Weighted clusters for the spin-1/2 XXZ model on the line graph of the CdSO₄ net, J = (1, 1, 1), Δ = 2

Spins 1/2 sit on the infinite line graph of the CdSO₄ net (a site on each of its bonds, with two sites joined if those bonds meet). Its 3D cell has four sites (A1, A2, B1, B2), and B1(−1,0,0) is B1 shifted by (−1,0,0) cells. Each cell's twelve bonds form three symmetry classes:
class 1, J₁ = 1: A1–B1, A1–B1(−1,0,0), A1–B2(0,0,−1), A1–B2(−1,0,−1), A2–B1, A2–B1(0,1,0), A2–B2, A2–B2(0,1,0) (making a connected net)
class 2, J₂ = 1: A1–A1(1,0,0), A2–A2(0,1,0) (making chains)
class 3, J₃ = 1: B1–B2, B1–B2(0,0,−1) (making chains)
H = Σ J (SˣᵢSˣⱼ + SʸᵢSʸⱼ + Δ SᶻᵢSᶻⱼ) counts each bond once, with Δ = 2 and ħ = 1. Bound the ground-state energy per site, e.

Bounds are rounded outwards (lower ones down, upper ones up). Unless stated otherwise, gaps and percentages come from the printed numbers.

Let t₁, t₂, t₃ be the means of ⟨SˣSˣ + SʸSʸ⟩ over each class and z₁, z₂, z₃ those of ⟨SᶻSᶻ⟩ over each class. Then e = 2t₁ + 0.5 t₂ + 0.5 t₃ + 4z₁ + z₂ + z₃. One bond splits by its total Sᶻ, with levels −1, 0, 0.5. Term by term, e ≥ −3 × 1 = −3.0000.

Any state bounds e from above. These repeat a unit along the given cell vectors, perhaps with commuting or disjoint gates on top, so that interval arithmetic can evaluate them on the infinite lattice.
optimized unit | repeated by | e ≤
four unentangled spins | (1,0,0) (0,1,0) (0,0,1) | −0.5 + 10⁻⁶
four spins with 12 commuting gates exp(−iθSᶻSᶻ), one a bond, in local axes | (1,0,0) (0,1,0) (0,0,1) | −0.6374
one 16-site cluster | (2,−1,0) (1,0,1) (0,2,0) | −0.6069
one 16-site cluster joined by four 4-site gates | (2,0,0) (1,0,−1) (0,2,0) | −0.6525

For Anderson's cluster bound, spread one cell's total couplings, 8 for t₁, 2 for t₂, 2 for t₃, 16 for z₁, 4 for z₂ and 4 for z₃, over the matching terms in a cluster, to make an operator W. Averaged over its symmetry copies, ⟨W⟩ = 4e in the ground state, so e ≥ λ/4 for its lowest eigenvalue λ. The weights can be tuned, and other terms added with weights that cancel over equivalent places, since neither changes that average. These are six of 50 clusters tried with tuned weights, each the best trade-off of bound and simplicity in its size range, except V, picked as a weaker contrast:
I, a class-1 bond with four of its eight neighbours: A1, B1, B2, A2, A2(0,−1,0), B2(0,0,−1)
II, a class-1 bond with six of its eight neighbours: A1, B1, A1(1,0,0), B2(0,0,−1), B2, A2, A2(0,−1,0), A1(−1,0,0)
III, a class-1 bond with seven of its eight neighbours: A1, B1, A1(1,0,0), B2(0,0,−1), B1(−1,0,0), A1(−1,0,0), B2, A2, A2(0,−1,0)
IV, a class-1 bond with its eight neighbours and two further sites: A1, B1, A1(1,0,0), B2(0,0,−1), B1(−1,0,0), B2(−1,0,−1), A1(−1,0,0), B2, A2, A2(0,−1,0), B1(1,0,0), A1(2,0,0)
V, a class-3 bond with six of its eight neighbours and four further sites: B1, B2, B1(0,0,1), B2(0,0,−1), A1, A1(1,0,0), A1(0,0,1), A1(1,0,1), B1(1,0,0), B1(−1,0,0), B2(1,0,0), B2(−1,0,0)
VI, a triangle with its ten neighbours and one further site: A1, B1, A1(1,0,0), B2(0,0,−1), B2, B1(1,0,0), B1(−1,0,0), B2(1,0,−1), B2(−1,0,−1), A1(−1,0,0), A1(2,0,0), B1(0,0,−1), A2, A2(0,−1,0)

The table has certified lower bounds on e, with the number of free weights in brackets. The gap is from a row's best bound to the best trial state's energy, relative to that energy's magnitude, 0.6525.
cluster | sites | bonds by class | equal weights | tuned weights | added pair terms | added four-site terms | gap | seconds
I | 6 | 6+1+2 | −1.0901 | −0.9128 (8) | −0.8993 (10) | −0.8416 (33) | 29% | 0.4
II | 8 | 8+3+2 | −1.0126 | −0.8040 (16) | −0.8022 (24) | −0.7999 (186) | 23% | 2
III | 9 | 10+3+2 | −0.8838 | −0.7830 (20) | −0.7826 (30) | not run | 20% | 0.5
IV | 12 | 14+4+3 | −0.8968 | −0.7603 (32) | −0.7601 (72) | not run | 16% | 10
V | 12 | 12+2+5 | −1.1121 | −0.9247 (8) | −0.9247 (10) | not run | 42% | 1
VI | 14 | 16+4+5 | −0.9496 | −0.7580 (24) | −0.7579 (50) | not run | 16% | 25
On VI, tuned weights close 64% of the gap from −0.9496 and added pair terms 0.034%. The 9 sites of III beat the 12 of V by 0.1421.

Number the sites of I from 1 to 6. Each row's terms share its weight evenly.
for | terms | equal weight | mean in a ground state of that W | tuned weight
t₁ | 1–2 | 4/3 | −0.065 | 1.99
t₁ | 1–6 | 4/3 | −0.487 | 0.46
t₁ | 2–4, 2–5 | 8/3 | 0.000 | 5.11
t₁ | 3–4, 3–5 | 8/3 | 0.000 | 0.44
t₂ | 4–5 | 2 | −0.500 | 2
t₃ | 2–3 | 1 | −0.487 | 0.66
t₃ | 2–6 | 1 | 0.053 | 1.34
z₁ | 1–2 | 8/3 | −0.051 | 0.21
z₁ | 1–6 | 8/3 | −0.246 | 0.2
z₁ | 2–4, 2–5 | 16/3 | 0.000 | 11.01
z₁ | 3–4, 3–5 | 16/3 | 0.000 | 4.58
z₂ | 4–5 | 4 | −0.250 | 4
z₃ | 2–3 | 2 | −0.246 | 3.76
z₃ | 2–6 | 2 | 0.048 | 0.24
Equal weights let z₁ be −0.246 on 1–6 but 0.000 on the equivalent 3–4. Tuning gives these two terms the weights 0.20 and 2.3, and both means become −0.081 in a mixture of the tuned W's lowest states. For total Sᶻ = 0, 1, 2, 3, W's lowest levels are −3.6516, −3.6500, −2.6585, 6.0000. With these rounded weights, interval Cholesky factorization proves W ≥ −3.6516, so e ≥ −0.9129. The table's −0.9128 comes from a separate certificate, with the weights tuned to seven decimals.

That optimum still tells apart operators that the lattice makes equivalent. Added terms equalize the sets (a) and (b) in turn.
set | added terms | mean just before its turn | weight
(a) | Sᶻ₁Sᶻ₃ | 0.056 | 0.587
(a) | Sᶻ₄Sᶻ₆, Sᶻ₅Sᶻ₆ | −0.0003 | −0.587
(b) | SˣSˣ + SʸSʸ on 1–3 | 0.050 | 0.423
(b) | SˣSˣ + SʸSʸ on 4–6, 5–6 | −0.012 | −0.423
The 14 earlier weights are now 2.055, 0.527, 3.562, 1.856, 2, 0.699, 1.301, 0.773, 0.461, 10.482, 4.284, 4, 3.445, 0.555. With this rounding, W ≥ −3.5971, so e ≥ −0.8993, a gain of 0.0136. With unrounded weights, the two steps bring 68% and 32% of the gain.

The best lower bound is the table's entry for VI with added pair terms, whose certificate isn't printed. So −0.7579 ≤ e ≤ −0.6525, which is 0.1525 to 0.2579 below the unentangled state's −0.5. Diagonalizing 16 sites with periods (1,1,0) (1,−1,1) (1,−1,−1) gives an uncertified −0.7454.
uncertified mean | optimum of cluster VI | best trial state | difference × coefficient in e
t₁ | −0.1148 | −0.0478 | 0.1340
t₂ | −0.1140 | −0.1427 | −0.0144
t₃ | −0.1163 | −0.1486 | −0.0162
z₁ | −0.0687 | −0.0091 | 0.2384
z₂ | −0.0689 | −0.1882 | −0.1193
z₃ | −0.0694 | −0.1867 | −0.1173
The last column adds up to 0.1052, which differs from cluster VI's gap of 0.1054 owing to rounding.

Retuning cluster IV, without added terms, at other values of Δ gives these bounds, beside some of its uncertified means:
Δ | e ≥ | z₁ | z₂ | z₃
0.5 | −0.4722 | −0.06 | −0.06 | −0.06
1 | −0.5625 | −0.06 | −0.07 | −0.07
1.5 | −0.6590 | −0.06 | −0.07 | −0.07
2.5 | −0.8652 | −0.07 | −0.08 | −0.08
3 | −0.9730 | −0.07 | −0.08 | −0.08
4 | −1.1951 | −0.07 | −0.08 | −0.08
Used as a trial state at another Δ, the original ground state has energy e + (2z₁ + 0.5 z₂ + 0.5 z₃)(Δ − 2), which can't be below that row's bound. Since e ≤ −0.6525, Δ = 4 gives 2z₁ + 0.5 z₂ + 0.5 z₃ ≥ (−1.1951 + 0.6525)/2 ≥ −0.272 and Δ = 0.5 gives 2z₁ + 0.5 z₂ + 0.5 z₃ ≤ (−0.4722 + 0.6525)/(−1.5) ≤ −0.120.